Certified bond orders and charges of an octagonal bipyramid in the Hubbard model

The 10 sites have one orbital each, and the 24 bonds are 1–2–…–9, 1–8, 1–9, 1–10, 2–9, 2–10, 3–9, 3–10, 4–9, 4–10, 5–9, 5–10, 6–9, 6–10, 7–9, 7–10 and 8–10. The Hamiltonian is H = −t Σ hᵢⱼ + U Σ nᵢ↑nᵢ↓, where hᵢⱼ = Σσ (c†ᵢσ cⱼσ + h.c.) hops along a bond. Here t = 1 and U = 4, so energies are in units of t.

Consider the lowest state of this finite lattice model with six electrons and total spin S = Sᶻ = 0, or the equal mixture if there are several. We bound its expectation values of nine local operators X, such as h₁₂, n₁, n₉↑n₉↓ and S₁·S₂. A bond's order is ⟨hᵢⱼ⟩/2.

Bounds are rounded outwards (lower ones down, upper ones up, after a tiny safety margin that can shift even round values). Ratios and percentages come from the printed numbers.

The one-electron levels are −5.123, −1.414 (twice), 0 (three times), 1.414 (twice), 2 and 3.123, so six free electrons close a shell below a gap of 1.414. A Lanczos vector of spin 0 over 14,400 determinants shows that the lowest singlet has ⟨H⟩ ≤ −13.2975, against −12.2115 for the best determinant found, a correlation energy of 1.0860. So that singlet's ⟨X⟩ lies between the least and greatest values over all moments that obey its ceiling on ⟨H⟩, make ⟨A†B⟩ a positive semidefinite matrix, and have ⟨A†Z⟩ = 0 for Z = Σnᵢ − 6 and the total Sᶻ and S⁺. They are also invariant under spin rotations and the 32 permutations of the sites that preserve H. A and B run over 1, cᵢσ, nᵢ, nᵢ↑nᵢ↓, cᵢ↑cᵢ↓ and the spins Sᵢ and the families below, together with adjoints, spin-rotated images and i ↔ j.

level | added | moments | ⟨H⟩ ≥ | room under the ceiling | room/correlation energy | seconds for all X
1 | nᵢ↓cᵢ↑ on the 10 sites | 54 | −14.0322 | 0.7347 | 68% | 1.1
2 | Sᶻᵢcⱼ↑ + S⁻ᵢcⱼ↓ on the 24 bonds; Sᶻᵢcₖ↑ + S⁻ᵢcₖ↓ on the 21 pairs i, k two bonds apart | 277 | −13.4196 | 0.1221 | 11% | 7.6
3 | c†c and cc on all 45 pairs (the D, Q and G conditions); c†ⱼ↓cᵢ↑cᵢ↓ on the 24 bonds; nᵢcⱼ↑ on the 24 bonds | 732 | −13.3607 | 0.0632 | 5.8% | 65
4 | stationarity conditions, ⟨[H, A†B]⟩ = 0, true of any eigenstate, for A and B of the form cᵢ↑ or nᵢ↓cᵢ↑ | 732 | −13.3597 | 0.0622 | 5.7% | 67

Each end of each interval on ⟨X⟩ has its own verified certificate.

X | free electrons | level 1 | level 2 | level 3 | level 4 | symmetry-averaged trial state
h₁₂ | 1.018 | [0.72, 1.04] | [0.843, 0.977] | [0.8656, 0.9628] | [0.8951, 0.9342] | 0.9236
h₁₉ | 0.485 | [0.399, 0.501] | [0.451, 0.495] | [0.4595, 0.4899] | [0.4708, 0.4805] | 0.4778
h₁₂ − h₁₉ | 0.533 | [0.22, 0.62] | [0.359, 0.512] | [0.3846, 0.4934] | [0.4175, 0.4573] | 0.4458
n₁ | 0.655 | [0.514, 0.698] | [0.617, 0.670] | [0.6315, 0.6638] | [0.6381, 0.6516] | 0.6491
n₉ | 0.379 | [0.21, 0.95] | [0.32, 0.53] | [0.344, 0.474] | [0.393, 0.448] | 0.403
n₁↑n₁↓ | 0.107 | [0.001, 0.072] | [0.026, 0.062] | [0.0326, 0.0578] | [0.0405, 0.0513] | 0.0483
n₉↑n₉↓ | 0.036 | [−0.001, 0.116] | [0.007, 0.051] | [0.0110, 0.0410] | [0.0223, 0.0316] | 0.0240
S₁·S₂ | −0.097 | [−0.50, 0.36] | [−0.180, −0.088] | [−0.154, −0.106] | [−0.148, −0.109] | −0.133
S₁·S₉ | −0.022 | [−0.155, 0.001] | [−0.040, −0.017] | [−0.0308, −0.0204] | [−0.0298, −0.0222] | −0.0237

Level 1 proves that ⟨h₁₂⟩ > ⟨h₁₉⟩. Level 3 proves that the interaction lowers ⟨S₁·S₂⟩. Level 4 proves that the interaction lowers ⟨n₉↑n₉↓⟩. Subtracting level 4's intervals of h₁₂ and h₁₉ would give [0.4146, 0.4634], 1.23 times as wide as bounding the difference itself. Stationarity narrows the intervals by 19% for S₁·S₂ up to 69% for n₉↑n₉↓.

A worse trial state raises the ceiling. At level 3 the interval for h₁₉ then grows like this:

ceiling raised by | room | interval | width/√room
0 | 0.0632 | [0.4595, 0.4899] | 0.12
0.06 | 0.1232 | [0.4509, 0.4934] | 0.12
0.2 | 0.2632 | [0.4349, 0.4975] | 0.12
0.9 | 0.9632 | [0.3745, 0.5001] | 0.13

From the first row to the third, the width goes as the room to the power 0.51, near the ½ expected if the least energy at fixed ⟨X⟩ is quadratic in ⟨X⟩.